Which solvable potential comes closest to a Coulomb, logarithmic and linear potential for bottom–charm mesons?

In the continuum in three dimensions, H = −0.4∇² + V(r), in GeV and GeV⁻¹, for a reduced mass of 1.25, with V(r) = −0.25/r + 0.4 ln r + 0.1r. With n radial nodes, bound the levels (n = 0, ℓ = 3), (n = 2, ℓ = 1), (n = 0, ℓ = 4) and (n = 2, ℓ = 3) by pointwise comparison with solvable potentials. Errors, in brackets, are relative to the kinetic energy.

Bounds are rounded outwards (lower ones down, upper ones up). Errors and the gap come from the printed numbers.

Let U be V plus the centrifugal term. If U − W ≥ c everywhere, min–max puts each level above c plus W's level, and U − W ≤ c puts it below. Each c is proved in interval arithmetic, for rounded parameters. Only some of the forms tried are listed. On each side the last is the best, leaving aside any that barely improves on a simpler one. Errors are measured from the middle of the node count's interval.

For n = 0, ℓ = 3, U = −0.25/r + 0.4 ln r + 0.1r + 4.8/r², and a validated node count gives 1.34847 < E < 1.34848, with a kinetic energy near 0.441.
- The Coulomb form, W = 0.4[s(s − 1)/r² − b/r], has the level 0.4[−b²/(2n + 2s)²]. With s = 4 and b = 8.25: W = 4.8/r² − 3.3/r and U − W ≥ 1.7164, tightest at r ≈ 3.9. Adding 0.4[−(8.25/8)²] ≈ −0.4254 gives E ≥ 1.291 (13%).
- The Pöschl–Teller form, W = 0.4[α²s(s − 1)/sinh²(αr) − α²b(b + 1) sech²(αr)], has the level 0.4[−α²(b − s − 2n)²] if b > s + 2n. With α = 0.16, s = 3.5 and b = 11.3: W = 0.0896/sinh²(0.16r) − 1.4232576 sech²(0.16r) and U − W ≥ 1.96774, tightest at r ≈ 5.2. Adding 0.4[−(0.16·7.8)²] ≈ −0.62300 gives E ≥ 1.3447 (0.86%).
- From below, the search found no gain from moving s away from 4 in the Coulomb form.
- The oscillator form, W = 0.4[s(s − 1)/r² + b²r²], has the level 0.4[b(4n + 2s + 1)]. With s = 4 and b = 0.246: W = 4.8/r² + 0.0242064r² and U − W ≤ 0.5078, tightest at r ≈ 4.3. Adding 0.4[0.246·9] ≈ 0.8856 gives E ≤ 1.394 (10%).
- The trigonometric Rosen–Morse form, W = 0.4[s(s − 1)α²/sin²(αr) − bα cot(αr)], has the level 0.4[−b²/(2n + 2s)² + α²(n + s)²] inside a wall at π/α. With α = 0.22, s = 4.86 and b = 8.82: W = 0.363185856/sin²(0.22r) − 0.77616 cot(0.22r) and U − W ≤ 1.22359, tightest at r ≈ 2.9 and 5.1. Adding 0.4[1.0692² − (8.82/9.72)²] ≈ 0.12792 gives E ≤ 1.3516 (0.71%).
- From above, the search found no gain from moving s away from 4 in the oscillator form.
The gap is 1.6%. This is how far the two best curves lie from U:
r | 2.1 | 3 | 4.1 | 5.3 | 6.7
probability inside r | 2% | 15% | 50% | 84% | 98%
Pöschl–Teller, below | 0.01792 | 0.00119 | 0.00203 | 0.00007 | 0.01335
trigonometric Rosen–Morse, above | 0.01665 | 0.00022 | 0.00125 | 0.00010 | 0.01438

For n = 2, ℓ = 1, U = −0.25/r + 0.4 ln r + 0.1r + 0.8/r², and a validated node count gives 1.5751 < E < 1.5752, with a kinetic energy near 0.501.
- Coulomb, with s = 2 and b = 8.3: W = 0.8/r² − 3.32/r and U − W ≥ 1.7215, tightest at r ≈ 3.9. Adding 0.4[−(8.3/8)²] ≈ −0.4306 gives E ≥ 1.290 (57%).
- Pöschl–Teller, with α = 0.18, s = 1.58 and b = 11: W = 0.011876544/sinh²(0.18r) − 1.71072 sech²(0.18r) and U − W ≥ 1.9219, tightest at r ≈ 1.2 and 6.5. Adding 0.4[−(0.18·5.42)²] ≈ −0.3807 gives E ≥ 1.541 (6.8%).
- Oscillator, with s = 2 and b = 0.195: W = 0.8/r² + 0.01521r² and U − W ≤ 0.7284, tightest at r ≈ 5.8. Adding 0.4[0.195·13] ≈ 1.0140 gives E ≤ 1.743 (34%).
- Trigonometric Rosen–Morse, with α = 0.25, s = 2.75 and b = 6.36: W = 0.1203125/sin²(0.25r) − 0.636 cot(0.25r) and U − W ≤ 1.2241, tightest at r ≈ 1.3 and 6.5. Adding 0.4[1.1875² − (6.36/9.5)²] ≈ 0.3848 gives E ≤ 1.609 (6.8%).

For n = 0, ℓ = 4, U = −0.25/r + 0.4 ln r + 0.1r + 8/r², and a validated node count gives 1.54018 < E < 1.54019, with a kinetic energy near 0.474.
- Coulomb, with s = 5 and b = 10.7: W = 8/r² − 4.28/r and U − W ≥ 1.9464, tightest at r ≈ 4.6. Adding 0.4[−(10.7/10)²] ≈ −0.4580 gives E ≥ 1.488 (11%).
- Pöschl–Teller, with α = 0.13, s = 4.41 and b = 14.8: W = 0.101657556/sinh²(0.13r) − 1.5807584 sech²(0.13r) and U − W ≥ 2.26761, tightest at r ≈ 6.0. Adding 0.4[−(0.13·10.39)²] ≈ −0.72976 gives E ≥ 1.5378 (0.50%).
- Oscillator, with s = 5 and b = 0.216: W = 8/r² + 0.0186624r² and U − W ≤ 0.6274, tightest at r ≈ 5.1. Adding 0.4[0.216·11] ≈ 0.9504 gives E ≤ 1.578 (8.0%).
- Trigonometric Rosen–Morse, with α = 0.19, s = 6.02 and b = 11: W = 0.436382576/sin²(0.19r) − 0.836 cot(0.19r) and U − W ≤ 1.35295, tightest at r ≈ 3.5 and 5.9. Adding 0.4[1.1438² − (11/12.04)²] ≈ 0.18943 gives E ≤ 1.5424 (0.47%).

For n = 2, ℓ = 3, U = −0.25/r + 0.4 ln r + 0.1r + 4.8/r², and a validated node count gives 1.8991 < E < 1.8992, with a kinetic energy near 0.559.
- Coulomb, with s = 4 and b = 13.3: W = 4.8/r² − 5.32/r and U − W ≥ 2.1534, tightest at r ≈ 5.4. Adding 0.4[−(13.3/12)²] ≈ −0.4914 gives E ≥ 1.662 (42%).
- Pöschl–Teller, with α = 0.12, s = 3.47 and b = 17.6: W = 0.049368384/sinh²(0.12r) − 1.8855936 sech²(0.12r) and U − W ≥ 2.4766, tightest at r ≈ 2.5 and 8.2. Adding 0.4[−(0.12·10.13)²] ≈ −0.5911 gives E ≥ 1.885 (2.5%).
- Oscillator, with s = 4 and b = 0.169: W = 4.8/r² + 0.0114244r² and U − W ≤ 0.883, tightest at r ≈ 7.1. Adding 0.4[0.169·17] ≈ 1.1492 gives E ≤ 2.033 (24%).
- Trigonometric Rosen–Morse, with α = 0.17, s = 5.33 and b = 12.4: W = 0.266792084/sin²(0.17r) − 0.8432 cot(0.17r) and U − W ≤ 1.5802, tightest at r ≈ 2.7 and 8.6. Adding 0.4[1.2461² − (12.4/14.66)²] ≈ 0.3349 gives E ≤ 1.916 (3.0%).

By these comparisons, the step from (n = 0, ℓ = 4) up to (n = 2, ℓ = 1) is between −0.002 and 0.072, which leaves their order open.